The equation of state of the t–J model on the frustrated diamond chain

Spin-½ electrons move on an infinite one-dimensional lattice with sites A, B and C in each cell, and the operators c are projected so that no site is doubly occupied. Each cell's bonds, with the far end's cell offset in brackets, are of two types:
  α (sides): A–B, A–C, B–A(1), C–A(1), with t = −1, J = 1
  β (short diagonals): B–C, with t = −0.3, J = 0.09
Coordination numbers are 4 for A, and 3 for B and C.

  H = Σ_bonds [−t T_ij + J(S_i·S_j − (1/4) n_i n_j)],

with T_ij = Σ_σ (c†_iσ c_jσ + h.c.), n_i = n_i↑ + n_i↓ and S_i the spin at i. Let e(n) be the ground-state energy per site at n electrons per site. What do bounds on it prove about the chemical potential, the charge gap at n = 2/3 and phase separation?

Bounds are rounded outwards (lower ones down, upper ones up), the lines' intercepts down and trial values Φ up. Percentages come from the printed numbers.

Lower bounds come from Anderson's argument. In a symmetry-averaged state equivalent terms have equal means, so one cell of H − μ Σ n_i has the same mean as any cluster operator h with the same total coefficient for each type of term. That mean is at least the lowest level of h over all particle numbers. The equivalent sites are B ~ C. The coefficients are optimized on the sites A0 B0 C0 A1 B1, and then on A0 B0 C0 A1 B1 C1 A2 B2 C2 A3, there with T_ij and S_i·S_j allowed on further pairs, in 3 s a point. Sites are named by position, so B1 is site B of cell 1. Upper bounds are from matrix-product states of bond dimension up to 56. The gap between the two is given relative to the energy that the upper bound gains over uncorrelated sites, filled at random.

At n = 2/3, with sites numbered from 1 as listed, the coefficients on five sites, at μ = 0.02, round to
  h = 1.55(T_12 + T_13)/2 + 1.88(T_24 + T_34)/2 + 0.57 T_45 + 0.3 T_23 + 0.93(S_1·S_2 + S_1·S_3)/2 + 2.28(S_2·S_4 + S_3·S_4)/2 + 0.79 S_4·S_5 + 0.09 S_2·S_3 − 0.05(n_1 n_2 + n_1 n_3)/2 − 0.49(n_2 n_4 + n_3 n_4)/2 − 0.46 n_4 n_5 − 0.0225 n_2 n_3 − 0.45 n_1 + 0.43 n_4 − 0.42(n_2 + n_3)/2 + 0.38 n_5.
With 0, 1, 2, … electrons the lowest levels are about 0.00, −1.73, −2.990, −2.985, −2.987, −2.78. The proved minimum gives e ≥ [−2.9901 + 0.02 × 2]/3 ≥ −0.9834. A separate certificate, not shown, has less rounded coefficients, and its own minimum over all particle numbers gives −0.9817.

The table's other lower bounds, including all those on 10 sites, come from separate certificates that are not shown. Unless stated otherwise, what follows uses the better lower bound in each row. Each certificate holds at every density, as a line of slope μ below e(n).
n | lower bound, 5 sites | lower bound, 10 sites | upper bound | uncorrelated sites | gap | the better bound's line
1/9 | −0.2981 | −0.2942 | −0.2876 | −0.0042 | 2.3% | −0.0231 − 2.44n
1/6 | −0.4471 | −0.4282 | −0.4162 | −0.0095 | 3.0% | −0.0314 − 2.381n
1/3 | −0.7952 | −0.7289 | −0.7098 | −0.0379 | 2.8% | −0.2753 − 1.361n
4/9 | −0.9307 | −0.8343 | −0.8103 | −0.0673 | 3.2% | −0.5721 − 0.59n
1/2 | −0.9542 | −0.8598 | −0.8388 | −0.0852 | 2.8% | −0.6798 − 0.36n
2/3 | −0.9817 | −0.8903 | −0.8705 | −0.1515 | 2.8% | −0.8177 − 0.109n
7/9 | −0.9671 | −0.9000 | −0.8840 | −0.2062 | 2.4% | −0.8588 − 0.053n
5/6 | −0.9553 | −0.8988 | −0.8878 | −0.2367 | 1.7% | −1.0263 + 0.153n
8/9 | −0.9413 | −0.8819 | −0.8718 | −0.2693 | 1.7% | −1.2828 + 0.451n
Exactly, e(0) = 0.

Since e is convex, its slopes on either side of n lie between those of any chords to a lower and a higher density. The best chords give:
  n = 1/9: μ ≥ (−0.2942 − 0)/(1/9) ≥ −2.65 and μ ≤ (−0.4162 + 0.2942)/(1/18) ≤ −2.19
  n = 1/6: μ ≥ (−0.4282 + 0.2876)/(1/18) ≥ −2.54 and μ ≤ (−0.7098 + 0.4282)/(1/6) ≤ −1.68
  n = 1/3: μ ≥ (−0.7289 + 0.4162)/(1/6) ≥ −1.88 and μ ≤ (−0.8103 + 0.7289)/(1/9) ≤ −0.73
  n = 4/9: μ ≥ (−0.8343 + 0.7098)/(1/9) ≥ −1.13 and μ ≤ (−0.8705 + 0.8343)/(2/9) ≤ −0.16
  n = 1/2: μ ≥ (−0.8598 + 0.8103)/(1/18) ≥ −0.90 and μ ≤ (−0.8840 + 0.8598)/(5/18) ≤ −0.08
  n = 2/3: μ ≥ (−0.8903 + 0.8388)/(1/6) ≥ −0.31 and μ ≤ (−0.8878 + 0.8903)/(1/6) ≤ 0.02
  n = 7/9: μ ≥ (−0.9000 + 0.8388)/(5/18) ≥ −0.23 and μ ≤ (−0.8878 + 0.9000)/(1/18) ≤ 0.22
  n = 5/6: μ ≥ (−0.8988 + 0.8705)/(1/6) ≥ −0.17 and μ ≤ (−0.8718 + 0.8988)/(1/18) ≤ 0.49
  n = 8/9: μ ≥ (−0.8819 + 0.8878)/(1/18) ≥ 0.10
The charge gap at n = 2/3, the jump of the slope, is at most 0.02 + 0.31 = 0.33. Chords cannot show that it is positive.

If two densities coexist, e is linear between them. That rules out these pairs, and any that enclose them:
  0 and 1/6: mixed with weights 1/3 and 2/3, they have energy at least −0.2855, but e(1/9) ≤ −0.2876;
  1/9 and 1/3: mixed with weights 3/4 and 1/4, they have energy at least −0.4029, but e(1/6) ≤ −0.4162;
  1/6 and 4/9: mixed with weights 2/5 and 3/5, they have energy at least −0.6719, but e(1/3) ≤ −0.7098;
  1/3 and 2/3: mixed with weights 1/2 and 1/2, they have energy at least −0.8096, but e(1/2) ≤ −0.8388;
  2/3 and 8/9: mixed with weights 1/4 and 3/4, they have energy at least −0.8840, but e(5/6) ≤ −0.8878.

At a given μ the density minimizes e − μn. A line a + sn and a trial value Φ of e − μn then require a + (s − μ)n ≤ Φ.
  At μ = −1.9 the state with n = 1/6 reaches −0.0995, so n ≥ (−0.0995 + 0.0314)/(−2.381 + 1.9) ≥ 0.14 and n ≤ (−0.0995 + 0.2753)/(−1.361 + 1.9) ≤ 0.33.
  At μ = −1.3 the state with n = 1/3 reaches −0.2764, so n ≥ (−0.2764 + 0.0314)/(−2.381 + 1.3) ≥ 0.22 and n ≤ (−0.2764 + 0.5721)/(−0.59 + 1.3) ≤ 0.42.
  At μ = −0.7 the state with n = 4/9 reaches −0.4991, so n ≥ (−0.4991 + 0.2753)/(−1.361 + 0.7) ≥ 0.33 and n ≤ (−0.4991 + 0.6798)/(−0.36 + 0.7) ≤ 0.54.
  At μ = −0.1 the state with n = 7/9 reaches −0.8062, so n ≥ (−0.8062 + 0.6798)/(−0.36 + 0.1) ≥ 0.48 and n ≤ (−0.8062 + 1.2828)/(0.451 + 0.1) ≤ 0.87.